Be³⁺ beside a point charge of −3 at a separation of 1: a lower bound from the local energy, built term by term

An electron moves around two fixed point charges on the z axis: A, of charge 4, at z = −0.5, and B, of charge −3, at z = 0.5. Its distances are a from A and b from B. E is the ground-state energy. In atomic units, without the constant Coulomb energy between A and B,
  H = −∇²/2 + V, with V = 3/b − 4/a.
A large variational calculation gives E ≈ −5.07836 (computed), and the continuum starts at 0. The task is to prove a lower bound without a basis set.

The configurations are |a − b| ≤ 1 ≤ a + b. Let c = (a² + b² − 1)/(2ab), the cosine of the angle between the directions to A and B. The lowest state is unique and has no nodes, so it is a function of a and b. With Δ = ∇²,
  |∇a|² = 1, |∇b|² = 1, ∇a·∇b = c, Δa = 2/a, Δb = 2/b.

The local energy of φ = exp(−S) is
  W = Hφ/φ = V + ΔS/2 − |∇S|²/2.
For any state ψ of this form, integration by parts gives ⟨ψ|H − W|ψ⟩ = ∫|∇ψ − ψ∇φ/φ|²/2 ≥ 0, so E ≥ inf W (Barta's inequality). Here S must be finite inside the region. It may have cusps, but no kink across a surface, which would add a delta function to W. W is concave in the coefficients of S, so optimizing them is a convex problem with one constraint for each configuration, and only a few constraints are active. Adding a multiple of f to S changes W at the rate Δf/2 − ∇S·∇f. It can raise the best bound by at most its coefficient times the sum of these rates, weighted by the active constraints' Lagrange multipliers. Limits are for ε → 0⁺. Where W diverges, the constraint is that its leading coefficient is not negative, and the rates are those of that coefficient. The rates use the printed coefficients. Multipliers and optimized values are only computed. The multipliers add up to 1, apart from those where W diverges, and negligible ones are left out. “Proved” means that W ≥ the bound, with its denominators cleared, was verified rigorously for all configurations by Bernstein subdivision. Proved bounds are rounded down, and the gaps and their percentages come from the bounds and E as printed.

Start with S = αa + βb, for which
  W = (α − 4)/a + (β + 3)/b − α²/2 − β²/2 − αβc.
With β = −0.4 and α = 4.03, E ≥ −6.63 is proved, which leaves a gap of 1.6 to the computed E.
At the optimum, the active constraints are:
  (1) a = 1/ε + 1, b = 1/ε (far away, on the axis, on the side of B): W → −α²/2 − αβ − β²/2, multiplier 0.6
  (2) a = 0.1, b = 0.9 (between A and B, on the side of A): W = −α²/2 + αβ − β²/2 + 10α + 10β/9 − 110/3, multiplier 0.4
Constraint (2) lies on a = 0.5 + 0.5ℓ, b = 0.5 − 0.5ℓ for some ℓ, where
  W = −(α − β)²/2 + 2(α − 4)/(1 + ℓ) + 2(β + 3)/(1 − ℓ).

Each new term comes from a scan of simple ones, with constants sized from the variational wave function. Every candidate in turn is added, with all the coefficients roughly optimized, and one is picked by how much of the gap it closes, with a penalty for a long Δf. The other candidates shown are sampled afterwards, favouring those that gain, but leaving out any that beat it or nearly tie. Pairs of the candidates shown are tried too, though some may be skipped. A pair is kept only if it looks clearly better than those tried that include the term picked and have no tiny coefficient. The search also tries dropping a term that it added earlier, or changing any constant in it. These tries are reported only when they are adopted.

Round 1. About 55 candidates are tried for a term γf, including these:
  f = ln(0.5 + b²), Δf = 6/(0.5 + b²) − 4b²/(0.5 + b²)².
  f = a/(1 + b), Δf = 2/(a(1 + b)) − 2a/(b(1 + b)²) − 2c/(1 + b)² + 2a/(1 + b)³.
  f = ln(2 + a − b), Δf = 2/(a(2 + a − b)) − 2/(b(2 + a − b)) + 2(c − 1)/(2 + a − b)².
  f = ln(1.5 − a + b), Δf = −2/(a(1.5 − a + b)) + 2/(b(1.5 − a + b)) + 2(c − 1)/(1.5 − a + b)².
  f = (a − b)³, Δf = −6a²/b + 30a + 6b²/a − 30b − 12ac + 12bc.
With all the coefficients optimized again:
  f | rates at (1), (2) | weighted sum | best γ | bound
  ln(0.5 + b²) | 0, 7.4 | 3.0 | 0.86 | −5.48
  a/(1 + b) | 0, 3.1 | 1.2 | 1.3 | −5.16
  ln(2 + a − b) | 0, −1.4 | −0.56 | −0.22 | −6.50
  ln(1.5 − a + b) | 0, −0.39 | −0.16 | −1.1 | −6.44
  (a − b)³ | 0, −9.5 | −3.8 | −0.032 | −6.50
Keep a/(1 + b), so that S = αa + βb + γa/(1 + b).
With γ = 1.26, β = −0.17 and α = 3.38, E ≥ −5.158 is proved, which leaves a gap of 0.080.
At the optimum, the active constraints are:
  (1) a = 0.25, b = 1.04 (on the side of A): multiplier 0.97
  (2) a = 1/ε + 1, b = 1/ε (far away, on the axis, on the side of B): W → −α²/2 − αβ − β²/2, multiplier 0.03

Round 2. About 50 candidates are tried for a term δf, including these:
  f = 1/(a + b), Δf = −2/(ab(a + b)³).
  f = b²/(0.5 + b²), Δf = −4(2b² − 3)/(1 + 2b²)³.
  f = b²/(1 + b²), Δf = −2(b² − 3)/(1 + b²)³.
  f = ln(5 + a² + b²), Δf = 4(16 + a² + b²)/(5 + a² + b²)².
  f = ab/(1 + ab), Δf = −(1 − 3a² − ab − 3b² + a³b + ab³)/(ab(1 + ab)³).
With all the coefficients optimized again:
  f | rates at (1), (2) | weighted sum | best δ | bound
  1/(a + b) | 1.1, 0 | 1.1 | 0.037 | −5.130
  b²/(0.5 + b²) | −0.31, 0 | −0.30 | −0.072 | −5.136
  b²/(1 + b²) | −0.20, 0 | −0.19 | −0.11 | −5.136
  ln(5 + a² + b²) | 0.30, 0 | 0.29 | 0.21 | −5.107
  ab/(1 + ab) | −0.41, 0 | −0.40 | −0.056 | −5.138
Keep ln(5 + a² + b²), so that S = αa + βb + γa/(1 + b) + δ ln(5 + a² + b²).
With δ = 0.214, γ = 1.36, β = −0.246 and α = 3.32, E ≥ −5.108 is proved, which leaves a gap of 0.030.
At the optimum, the active constraints are:
  (1) a = 0.36, b = 1.2 (on the side of A): multiplier 0.79
  (2) a = 0.275, b = 0.725 (between A and B, on the side of A): multiplier 0.21
  (3) a = ε, b = 1 + ε (at A): εW → α + γ/2 − 4, multiplier 0.97

Round 3. About 45 candidates are tried for a term ηf, including these:
  f = a²/(0.1 + a), Δf = 6/(0.1 + a) − 6a/(0.1 + a)² + 2a²/(0.1 + a)³.
  f = a²/(0.2 + a²), Δf = −10(5a² − 3)/(1 + 5a²)³.
  f = ln(a + b), Δf = 2/(a(a + b)) + 2/(b(a + b)) − 2(1 + c)/(a + b)².
  f = ab/(0.2 + ab), Δf = −5(1 − 3a² − 5ab − 3b² + 5a³b + 5ab³)/(ab(1 + 5ab)³).
One more from the sample is left out, because its weighted sum of rates is unreliable.
With all the coefficients optimized again:
  f | rates at (1), (2), (3) | weighted sum | best η | bound
  a²/(0.1 + a) | −0.86, −0.56, 0 | −0.80 | −0.0074 | −5.1045
  a²/(0.2 + a²) | −2.4, −1.4, 0 | −2.2 | −0.0025 | −5.1030
  ln(a + b) | −2.3, 5.0, 1 | 0.20 | 0.050 | −5.1020
  ab/(0.2 + ab) | −2.2, −0.62, 5 | 3.0 | 0.0014 | −5.1048
Keep ln(a + b), so that S = αa + βb + γa/(1 + b) + δ ln(5 + a² + b²) + η ln(a + b).
With η = 0.05, δ = 0.374, γ = 1.28, β = −0.3444 and α = 3.3102, E ≥ −5.103 is proved, which leaves a gap of 0.025.

So far, S = 3.3102a − 0.3444b + 1.28a/(1 + b) + 0.374 ln(5 + a² + b²) + 0.05 ln(a + b)
gives E ≥ −5.103. The gap is 1.6% of the first one, and 0.49% of the binding energy. Optimized, all the terms give −5.102, and leaving out one that was added earlier would give:
  without a/(1 + b): −5.206
  without ln(5 + a² + b²): −5.122

The search went further. Those steps are left out, as each gained little or was not proved, but they did lead to a better bound. The best one proved is E ≥ −5.1, which leaves a gap of 0.022, and comes from
  S = 3.292a − 0.4144b + 1.22a/(1 + b) + 0.492 ln(5 + a² + b²) + 0.08 ln(a + b) + 0.02ab/(1 + ab).